How low can the lattice energy of rigid-ion Zn₂SiO₄ be, over all crystal structures?

Ions are modelled as classical hard spheres with central point charges: Zn²⁺ of radius 0.6 Å, Si⁴⁺ of radius 0.35 Å and O²⁻ of radius 1.4 Å. Two ions that don't overlap have the energy Z_i Z_j/r, with r in Å, so the unit is e²/(4πε₀ Å), about 14.4 eV. The radii only define a model, which needn't reproduce a real compound. Bound E₀, the infimum of the Ewald energy per formula unit over all periodic arrangements with the composition Zn₂SiO₄, at any density and with any cell.

Bounds are rounded outwards (lower ones down, upper ones up), and the separate crystals' energies up. Gaps come from the printed bounds, as does the final percentage saved, which is rounded up.

Onsager spreads each charge over its ion's surface. By Newton's theorem no pair energy changes, and the total with the self-energies Z²/(2R) is a nonnegative field energy. So E₀ ≥ −(8/0.6 + 16/0.35 + 16/1.4)/2 ≈ −(13.3333 + 45.7143 + 11.4286)/2 ≥ −35.3. Shells of like sign may overlap, since that only lowers their repulsion. So the cations' shells can grow by δ if the anions' shrink by δ. The best δ solves 8/(0.6 + δ)² + 16/(0.35 + δ)² = 16/(1.4 − δ)², and δ = 0.58 gives E₀ ≥ −(8/1.18 + 16/0.93 + 16/0.82)/2 ≈ −(6.7797 + 17.2043 + 19.5122)/2 ≥ −21.75.

The contact distances are Zn–Zn 1.2, Zn–Si 0.95, Zn–O 2, Si–Si 0.7, Si–O 1.75, O–O 2.8, and the radius ratios are 0.43 and 0.25. Each structure type (or its antitype) below has its free parameters tuned within a range and is shrunk until ions touch. Only the nearest shells are listed.
type | O around Zn | O around Si | touching, to 0.5% | volume (Å³) | E, at most
spinel | 6 at 2.00, 8 at 3.46–3.48 | 4 at 1.75, 12 at 3.33 | Zn–O, Si–O | 64.8 | −17.149
K₂NiF₄ (c/a = 2.83) | 1 at 2.00, 4 at 2.55 | 6 at 1.98, 16 at 4.43 | Zn–O, O–O | 87.8 | −15.558
The first is Fd-3m (origin choice 1) with a = 8.032, Si at (0, 0, 0), Zn at (5/8, 5/8, 5/8), O at (0.376, 0.376, 0.376). Separate crystals, 2 ZnO (rock salt type, −3.495 each) + SiO₂ (ideal cristobalite type, −10.179), give −17.169, which is lower.
The spinel type lies 4.601 above the better smearing bound. No shells overlap in it, so all of that is field energy.

More generally, replace each pair energy by a smooth h_ij(r) that is no larger beyond contact. If the matrix of Fourier transforms ĥ_ij(k) is positive semidefinite, the sum of h over all pairs and self-pairs is a sum of squares over k, so E₀ ≥ −[2h_ZnZn(0) + h_SiSi(0) + 4h_OO(0)]/2. A semidefinite program takes h_ij as a Gaussian-smoothed pair energy plus a polynomial in r² times a Gaussian, and interval arithmetic verifies it. Its dual is the relaxed optimum, a set of neighbour shells (uncertified, and counted only above 0.02 neighbours) that no crystal need have. Gaps are relative to the best lattice energy found.
method | O touching Zn | O touching Si | h_ZnZn(0), h_SiSi(0), h_OO(0) | lower bound | gap | seconds (per Gaussian width)
ionic radii | – | – | 6.667, 45.714, 2.857 | −35.3 | 106% | –
shifted radii | – | – | 3.390, 17.204, 4.878 | −21.75 | 27% | –
degree 3 | 4.14 | 7.63 | 2.690, 12.472, 4.850 | −18.63 | 8.5% | 1.9
degree 7 | 3.27 | 6.86 | 2.549, 12.107, 4.694 | −17.991 | 4.8% | 3.2
degree 15 | 3.27 | 6.77 | 2.553, 12.131, 4.665 | −17.949 | 4.5% | 6.5
degree 23 | 3.27 | 6.77 | 2.5526, 12.1315, 4.6645 | −17.948 | 4.5% | 7.9
So −17.948 ≤ E₀ ≤ −17.169.

nearest shells | relaxed optimum | spinel type
Zn around Zn | 7.04 at 3.49, 2.05 at 4.22 | 6 at 2.84, 12 at 4.92
Si around Zn | 1.96 at 3.26, 5.04 at 5.33 | 6 at 3.33, 8 at 5.22
O around Zn | 3.27 at 2.00, 9.22 at 3.75 | 6 at 2.00, 8 at 3.46–3.48
Si around Si | 8.97 at 3.03, 3.5 at 3.65 | 4 at 3.48, 12 at 5.68
O around Si | 6.77 at 1.75, 23.7 at 3.50 | 4 at 1.75, 12 at 3.33
O around O | 12.7 at 2.80, 11.3 at 4.26 | 12 at 2.82–2.86, 6 at 4.00–4.03
Without the hard cores between like charges, the bound falls to −19.43, and the optimum has O–O pairs at 2.15.

So forming Zn₂SiO₄ from the separate crystals above can save at most 4.6% of their lattice energy.